Chiral Rabi model with a Stark term and a Kerr term: which of two sectors lies lower

A doublet (σz = ±1, σ₊ = σ₋† = |↑⟩⟨↓|) couples to untruncated oscillators a and b. In units of a's quantum,
H = a†a + 1.5b†b + 0.5σz − 0.5σz a†a + 0.05a†²a² + 0.6(aσ₊ + a†σ₋) + 0.6(b†σ₊ + bσ₋).
E₁ is the lowest energy among the states that H connects to |0,0,↓⟩ (no quanta in a, none in b), and E₂ the same for |0,0,↑⟩. Enclose E₂ − E₁.

Bounds, which may include a small safety margin, are rounded outwards (lower ones down, upper ones up), and pivots are rounded down. Gaps come from the printed numbers.

First sector. aσ₊ annihilates |0,0,↓⟩, and b†σ₊ and a†σ₋ alternately generate |0,0,↓⟩, |0,1,↑⟩, |1,1,↓⟩, |1,2,↑⟩, |2,2,↓⟩, …. In this chain d(n) = ⟨n|H|n⟩ and β(n) = ⟨n−1|H|n⟩², counting sites from 0.
|j,j,↓⟩: d(2j) = j + 1.5j − 0.5 + 0.5j + 0.05j(j−1) = 0.05j² + 2.95j − 0.5, β(2j) = 0.36j.
|j,j+1,↑⟩: d(2j+1) = j + 1.5(j+1) + 0.5 − 0.5j + 0.05j(j−1) = 0.05j² + 1.95j + 2, β(2j+1) = 0.36(j+1).
Thus d = −0.5, 2, 2.5, 4, 5.6, 6.1, 8.8, 8.3, … and β = 0, 0.36, 0.36, 0.72, 0.72, 1.08, 1.08, 1.44, ….

Second sector. bσ₋ annihilates |0,0,↑⟩, and a†σ₋ and b†σ₊ alternately generate |0,0,↑⟩, |1,0,↓⟩, |1,1,↑⟩, |2,1,↓⟩, |2,2,↑⟩, ….
|j,j,↑⟩: d(2j) = j + 1.5j + 0.5 − 0.5j + 0.05j(j−1) = 0.05j² + 1.95j + 0.5, β(2j) = 0.36j.
|j+1,j,↓⟩: d(2j+1) = (j+1) + 1.5j − 0.5 + 0.5(j+1) + 0.05j(j+1) = 0.05j² + 3.05j + 1, β(2j+1) = 0.36(j+1).
Thus d = 0.5, 1, 2.5, 4.1, 4.6, 7.3, 6.8, 10.6, … and β = 0, 0.36, 0.36, 0.72, 0.72, 1.08, 1.08, 1.44, ….

In the first sector, ψ = (20, −5, 1) has Σψ² = 426 and Σdψ² = −200 + 50 + 2.5 = −147.5, and the links subtract 2(100√0.36 + 5√0.36) ≥ 126, so ⟨H⟩ ≤ (−147.5 − 126)/426 ≤ −0.642. For any weight q > 0, a link can lower the energy by at most qψ(n)² + (β/q)ψ(n−1)², by a completed square. So H ≥ diag R, with R(n) = d(n) − q(n) − β(n+1)/q(n+1) and q(0) = 0. In the second sector, q(2j) = 1.6j and q(2j+1) = 1.6(j+1) give
R(2j) = 0.05j² + 1.95j + 0.5 − 1.6j − 0.225 = 0.05j² + 0.35j + 0.275,
R(2j+1) = 0.05j² + 3.05j + 1 − 1.6(j+1) − 0.225 = 0.05j² + 1.45j − 0.825.
Beyond site 3, R(n) ≥ R(4) = 1.175 ≥ x = 0.046, so there the pivots of H − x, eliminated inwards by p(n) = d(n) − x − β(n+1)/p(n+1), are at least q(n). From q(4) = 3.2, rounding down:
p(3): 4.054 − 0.72/3.2 → 3.829
p(2): 2.454 − 0.72/3.829 → 2.265
p(1): 0.954 − 0.36/2.265 → 0.795
p(0): 0.454 − 0.36/0.795 → 0.001
All are positive, so E₂ ≥ 0.046 > −0.642 ≥ E₁.

Conversely, for E₂, ψ = (20, −15, 4, −1) has Σψ² = 642 and Σdψ² = 200 + 225 + 40 + 4.1 = 469.1, and the links subtract 2(300√0.36 + 60√0.36 + 4√0.72) ≥ 438.78, so ⟨H⟩ ≤ (469.1 − 438.78)/642 ≤ 0.048. For E₁, q(2j) = 2j and q(2j+1) = 2(j+1) give
R(2j) = 0.05j² + 2.95j − 0.5 − 2j − 0.18 = 0.05j² + 0.95j − 0.68,
R(2j+1) = 0.05j² + 1.95j + 2 − 2(j+1) − 0.18 = 0.05j² − 0.05j − 0.18.
Beyond site 3, R(n) ≥ R(5) = −0.08 ≥ x = −0.644, and from q(4) = 4:
p(3): 4.644 − 0.72/4 → 4.464
p(2): 3.144 − 0.72/4.464 → 2.982
p(1): 2.644 − 0.36/2.982 → 2.523
p(0): 0.144 − 0.36/2.523 → 0.001
Hence 0.688 ≤ E₂ − E₁ ≤ 0.048 + 0.644 = 0.692.

With more digits, and the two gaps' sum relative to the splitting of about 0.690:
last site kept | E₁ | E₂ | both gaps/splitting | decided | time
1 | [−0.6460, −0.6365] | [0.021, 0.101] | 0.13 | yes | 5 ms
2 | [−0.64279, −0.64241] | [0.0458, 0.0511] | 0.0082 | yes | 6 ms
3 | [−0.642745, −0.642730] | [0.04677, 0.04703] | 4.0e-4 | yes | 7 ms
4 | [−0.64273937, −0.64273910] | [0.0468409, 0.0468507] | 1.5e-5 | yes | 6 ms
So 0.689580 ≤ E₂ − E₁ ≤ 0.689591 from the last row, against 1 without the coupling. The last row's upper states have ⟨a†a⟩ ≈ 0.00224, ⟨b†b⟩ ≈ 0.0558 and ⟨σz⟩ ≈ −0.893, against ⟨a†a⟩ ≈ 0.381, ⟨b†b⟩ ≈ 0.0260 and ⟨σz⟩ ≈ 0.290 (uncertified).

With the couplings scaled by λ:
λ | E₂ − E₁
0.25 | [0.966, 0.967]
0.5 | [0.887, 0.888]
0.75 | [0.790, 0.791]
1 | [0.689, 0.690]
1.25 | [0.591, 0.592]
1.5 | [0.497, 0.498]
2 | [0.327, 0.328]